Effective mass along ∇x from the ground state's density, in a simple cubic lattice with space group Pm3̄n

In the infinite continuum, H = −∇² + (∇²√ρ)/√ρ has ground state √ρ, where

ρ = 1 − 0.2 C₁ − 0.15 C₂ + 0.25 C₃
C₁ = cos 2x + cos 2y + cos 2z
C₂ = cos 2x cos y − cos 2x cos z + cyclic
C₃ = cos 2x cos y cos z + cyclic

For small k along ∇x the lowest band is φ|k|². Bound φ = m/m*, which is also a mean-field condensate's superfluid fraction at this density. “+ cyclic” adds the two images, under x → y → z → x, of all the terms before it in its sum.

Bounds are rounded outwards (lower ones down, upper ones up). Percentages come from the printed numbers.

For periodic u, the state √ρ exp(iκ(x + u)) has energy κ²J, where J = ⟨ρ|∇(x + u)|²⟩ is a mean over the cell. The best u is exact to order κ², so φ = min J. Subdividing the cell proves 0.14 ≤ ρ ≤ 1.66, so φ ≥ 0.14. By Cauchy–Schwarz, any conserved current also gives a lower bound. A uniform one gives φ ≥ 1/⟨1/ρ⟩ ≥ 0.83, and straight streamlines (Leggett) the mean of each line's harmonic mean, φ ≥ 0.91. At fixed x, ρ averages to 1 − 0.2 cos 2x, so the best u(x) gives the harmonic mean of that, φ ≤ 0.980.

Any u has a residual r = ∇·ρ∇(x + u), and correcting it would lower J by exactly ⟨r (−∇·ρ∇)⁻¹ r⟩. Replacing ρ there by its extremes puts the minimum between J − R/0.14 and J − R/1.66, where R = ⟨r (−∇²)⁻¹ r⟩. These 27 waves are needed, with −∇²f = tf:

wave | t | mean square
f₁ = sin 2x | 4 | 1/2
f₂ = sin 2x cos y − sin 2x cos z | 5 | 1/2
f₃ = sin x cos 2y − sin x cos 2z | 5 | 1/2
f₄ = sin 2x cos y cos z | 6 | 1/8
f₅ = sin x cos 2y cos z + sin x cos y cos 2z | 6 | 1/4
f₆ = sin x cos y + sin x cos z | 2 | 1/2
f₇ = sin 2x cos 2y + sin 2x cos 2z | 8 | 1/2
f₈ = sin 2x cos 2y cos z − sin 2x cos y cos 2z | 9 | 1/4
f₉ = sin 3x cos y + sin 3x cos z | 10 | 1/2
f₁₀ = sin x cos 3y + sin x cos 3z | 10 | 1/2
f₁₁ = sin x cos 3y cos z − sin x cos y cos 3z | 11 | 1/4
f₁₂ = sin 2x cos 2y cos 2z | 12 | 1/8
f₁₃ = sin 3x cos 2y − sin 3x cos 2z | 13 | 1/2
f₁₄ = sin 2x cos 3y − sin 2x cos 3z | 13 | 1/2
f₁₅ = sin 3x cos 2y cos z + sin 3x cos y cos 2z | 14 | 1/4
f₁₆ = sin 2x cos 3y cos z + sin 2x cos y cos 3z | 14 | 1/4
f₁₇ = sin x cos 3y cos 2z + sin x cos 2y cos 3z | 14 | 1/4
f₁₈ = sin 4x | 16 | 1/2
f₁₉ = sin 4x cos y − sin 4x cos z | 17 | 1/2
f₂₀ = sin 2x cos 3y cos 2z − sin 2x cos 2y cos 3z | 17 | 1/4
f₂₁ = sin 4x cos y cos z | 18 | 1/8
f₂₂ = sin 3x cos 3y + sin 3x cos 3z | 18 | 1/2
f₂₃ = sin 3x cos 3y cos z − sin 3x cos y cos 3z | 19 | 1/4
f₂₄ = sin 4x cos 2y + sin 4x cos 2z | 20 | 1/2
f₂₅ = sin 4x cos 2y cos z − sin 4x cos y cos 2z | 21 | 1/4
f₂₆ = sin 3x cos 3y cos 2z + sin 3x cos 2y cos 3z | 22 | 1/4
f₂₇ = sin 4x cos 2y cos 2z | 24 | 1/8

∇x·∇C₁ = −2 f₁, ∇x·∇C₂ = −2 f₂ + f₃ and ∇x·∇C₃ = −2 f₄ − f₅. So u = 0 has r = 0.4 f₁ + 0.3 f₂ − 0.15 f₃ − 0.5 f₄ − 0.25 f₅ and R = 0.4²×(1/2)/4 + 0.3²×(1/2)/5 + 0.15²×(1/2)/5 + 0.5²×(1/8)/6 + 0.25²×(1/4)/6 ≈ 0.039063, giving 0.720 ≤ φ ≤ 0.977, which gains nothing from below. Next vary u in f₁, f₂ and f₄.

−∇·(C₁∇f₁) = 4 f₇ + 4 f₁₈
−∇·(C₂∇f₁) = −f₃ + 4 f₈ − 3 f₁₃ + 4 f₁₉
−∇·(C₃∇f₁) = f₅ + 3 f₁₅ + 4 f₂₁
−∇·(C₁∇f₂) = (3/2) f₂ − 5 f₈ + (7/2) f₁₄ + (9/2) f₁₉
−∇·(C₂∇f₂) = 3 f₄ + (3/2) f₅ − (1/4) f₆ − 2 f₇ − (5/4) f₉ − (5/4) f₁₀ − 6 f₁₂ + (7/2) f₁₅ + (7/2) f₁₆ + 4 f₁₈ − 9 f₂₁ − (9/4) f₂₂ + (5/2) f₂₄
−∇·(C₃∇f₂) = −(1/2) f₃ + (5/4) f₁₁ − (3/2) f₁₃ − 2 f₁₉ + (9/4) f₂₃ + (5/2) f₂₅
−∇·(C₁∇f₄) = 4 f₄ + 4 f₁₆ + 5 f₂₁
−∇·(C₂∇f₄) = (3/4) f₂ − (5/4) f₈ − (3/2) f₁₁ + (7/4) f₁₄ − (9/4) f₁₉ + (9/4) f₂₀ − (5/2) f₂₃ + (11/4) f₂₅
−∇·(C₃∇f₄) = (3/8) f₅ + (1/8) f₆ + (5/8) f₉ + (5/8) f₁₀ + (7/8) f₁₅ + (7/8) f₁₇ + f₁₈ + (9/8) f₂₂ + (5/4) f₂₄ + (11/8) f₂₆ + (3/2) f₂₇

With coefficients c₁, c₂ and c₄, J = 1 − 0.4 c₁ − 0.3 c₂ + 0.125 c₄ + 2 c₁² + 2.35 c₂² − 0.1125 c₂c₄ + 0.65 c₄². Near its minimum, u = 0.1 f₁ + 0.06 f₂ − 0.09 f₄ has J ≈ 0.9651 and
r = 0.007875 f₂ − 0.1575 f₃ − 0.005 f₄ − 0.2530625 f₅ + 0.0005625 f₆ + 0.062 f₇ + 0.016875 f₈ + 0.0028125 f₉ + 0.0028125 f₁₀ + 0.0015 f₁₁ − 0.054 f₁₂ − 0.0225 f₁₃ + 0.018375 f₁₄ − 0.0238125 f₁₅ − 0.0405 f₁₆ + 0.0196875 f₁₇ + 0.1385 f₁₈ + 0.174375 f₁₉ − 0.030375 f₂₀ − 0.271 f₂₁ + 0.0050625 f₂₂ + 0.050625 f₂₄ − 0.074625 f₂₅ + 0.0309375 f₂₆ + 0.03375 f₂₇.
Then R ≈ 0.00768 (its largest parts being 35% from f₅, 32% from f₃ and 12% from f₁₉), so 0.910 ≤ φ ≤ 0.961. The best u has the symmetry of ∇x·∇ρ, and all such waves up to a cutoff give:

symmetrized waves in u | J ≤ | φ ≥ | φ ≤ | width/(1 − φ) | time
6 with t ≤ 6 | 0.960 | 0.939 | 0.959 | 45% | 1 ms
14 with t ≤ 13 | 0.960 | 0.941 | 0.959 | 41% | 1 ms
32 with t ≤ 22 | 0.9566 | 0.9540 | 0.9564 | 5.5% | 1 ms
72 with t ≤ 40 | 0.95620 | 0.95542 | 0.95613 | 1.6% | 1 ms
160 with t ≤ 68 | 0.95606 | 0.95587 | 0.95605 | 0.41% | 3 ms
357 with t ≤ 117 | 0.956017 | 0.955996 | 0.956015 | 0.043% | 10 ms
553 with t ≤ 160 | 0.9560127 | 0.9560074 | 0.9560123 | 0.011% | 20 ms

So 1.0460116 ≤ m*/m ≤ 1.0460171. Second order in ρ − 1 gives 1 − 0.039063, which is provably too high, by about 11% of 1 − φ.

Changing the modulation gives:

ρ | second order | certified φ
1 − 0.1 C₁ − 0.075 C₂ + 0.125 C₃ | 0.9902 | [0.9899, 0.9900]
1 + 0.1 C₁ + 0.075 C₂ − 0.125 C₃ | 0.9902 | [0.9901, 0.9902]
1 − 0.15 C₂ + 0.25 C₃ | 0.9809 | [0.9814, 0.9815]
1 − 0.2 C₁ + 0.25 C₃ | 0.9722 | [0.9688, 0.9689]
1 − 0.2 C₁ − 0.15 C₂ | 0.9688 | [0.9656, 0.9657]